The one-dimensional soft-Coulomb model of [Li–He–H]³⁺

Three electrons on a continuous line repel by w(r) = 1/√(r² + 0.5625), in atomic units. Fixed nuclei of charges 3, 2 and 1 at x = −4, 0 and 4 attract each with v(x) = −3/√((x + 4)² + 0.5625) − 2/√(x² + 0.5625) − 1/√((x − 4)² + 0.5625). E is the lowest doublet, and E′ the lowest quartet. Nuclear repulsion is not included.

Bounds, including those on v, orbital energies and Onsager's cost, are rounded outwards (lower ones down, upper ones up). Gaps and the percentage recovered come from the printed numbers.

Cutting the line at ±12 with Neumann conditions can only lower E, and v ≥ −0.603 outside. With one, two or three electrons out there, their repulsion dropped and the rest bounded as below, the energy is at least −6.333 − 0.603 = −6.936, −3.645 − 2 × 0.603 = −4.851 or −3 × 0.603 = −1.809. So a lower bound for |x| < 12 holds on the whole line, up to −6.936.

At the nuclei, v(−4) = −4 − 2/√16.5625 − 1/√64.5625 = −4.616, v(0) = −3/√16.5625 − 8/3 − 1/√16.5625 = −3.650 and v(4) = −3/√64.5625 − 2/√16.5625 − 4/3 = −2.198. Inside the cuts, orbitals 1 to 6 have energies of at least −3.645, −2.928, −2.347, −1.926, −1.741, −1.449. Dropping w gives E ≥ −2 × 3.645 − 2.928 = −10.218.

Onsager: w is positive definite, so the three electrons with countercharges 1.5, 0.9 and 0.1 at −4, 0 and 4 have energy ≥ 0, self-terms included. In place of their repulsion, v becomes −1.5/√((x + 4)² + 0.5625) − 1.1/√(x² + 0.5625) − 0.9/√((x − 4)² + 0.5625), at a cost of ½(3 + 1.5² + 0.9² + 0.1²)w(0) + 1.44w(4) + 0.15w(8) ≤ 4.420. The new levels inside the cuts give E ≥ −2 × 1.773 − 1.564 − 4.420 = −9.530, recovering 45% of w's effect (about 1.54).

A preliminary trial state gives E ≤ −8.67. Bazley's inequality w ≥ P[P(w + c)⁻¹P]⁻¹P − c holds for any projection P and shift c > 0. If P keeps the orbital products with energy under the cutoff −8.67 + 3c, all others stay at or above −8.67, and a finite matrix gives the bound. Projected singly, the pairs in the orbitals (1,1,2), even or odd under exchange, would trade means for harmonic means:
pair | number | ⟨w⟩ | 1/⟨1/(w + 0.2)⟩ − 0.2
(1,1) even | 1 | 1.018 | 0.949
(1,2) odd | 1.5 | 0.287 − 0.004 ≈ 0.283 | 0.269
(1,2) even | 0.5 | 0.287 + 0.004 ≈ 0.291 | 0.272
First order is about −10.218 + 1.018 + 1.5 × 0.283 + 0.5 × 0.291 ≈ −8.630. The cutoff −8.07 keeps 16 doublets and gives −8.717. The best trial state's main configurations in the first eight orbitals have these uncertified weights.
orbitals | energy | in that matrix's lowest state | in the best trial state
(1,1,2) | −2 × 3.645 − 2.928 = −10.218 | 0.9751 | 0.9655
(1,1,3) | −2 × 3.645 − 2.347 = −9.637 | 0.0159 | 0.0164
(1,1,4) | −2 × 3.645 − 1.926 = −9.216 | 0.0053 | 0.0055
(1,2,6) | −3.645 − 2.928 − 1.449 = −8.022 | left out | 0.0025
(1,2,4) | −3.645 − 2.928 − 1.926 = −8.499 | 0.0014 | 0.0023
(2,3,3) | −2.928 − 2 × 2.347 = −7.622 | left out | 0.0021
(1,2,5) | −3.645 − 2.928 − 1.741 = −8.314 | 0.0009 | 0.0017
all others | – | 0.0014 | 0.0040

Rayleigh–Ritz with walls at ±12 gives upper bounds, and gaps are relative to w's effect, 1.54.
c | cutoff | Neumann states | lower | upper | gap | time
0.2 | −8.07 | 16 | −8.717 | −8.659 | 3.8% | 40 ms
0.5 | −7.17 | 47 | −8.692 | −8.672 | 1.3% | 50 ms
1 | −5.67 | 180 | −8.6826 | −8.6762 | 0.42% | 80 ms
2 | −2.67 | 1117 | −8.6791 | −8.6777 | 0.091% | 0.81 s
With fewer states, Neumann cuts at ±5 give −9.017 inside but only −9.631 outside, and walls there give −8.244. Neumann cuts at ±7 give −8.681 inside and −7.678 outside, and walls there give −8.676. Altogether −8.6791 ≤ E ≤ −8.6777.

The same method encloses the other state.
state | bound without w (inside the cuts) | main orbitals and weight | lower | upper | minus E
lowest quartet | −8.920 | (1,2,3), 80% | −7.72951 | −7.72893 | [0.94819, 0.95017]

Moving the three nuclei gives:
spacings | nuclear repulsion | that plus E | E′ − E
3, 3 | 8w(3) + 3w(6) = 3.0832 | [−6.1860, −6.1833] | [0.88893, 0.89212]
3.5, 3.5 | 8w(3.5) + 3w(7) = 2.6611 | [−6.2712, −6.2684] | [0.91782, 0.92101]
4, 4 | 8w(4) + 3w(8) = 2.33911 | [−6.3400, −6.3385] | [0.94819, 0.95017]
4.5, 4.5 | 8w(4.5) + 3w(9) = 2.0858 | [−6.3984, −6.3955] | [0.9664, 0.9708]
5.5, 5.5 | 8w(5.5) + 3w(11) = 1.7133 | [−6.4893, −6.4823] | [0.9856, 0.9942]
The total falls at each step outwards.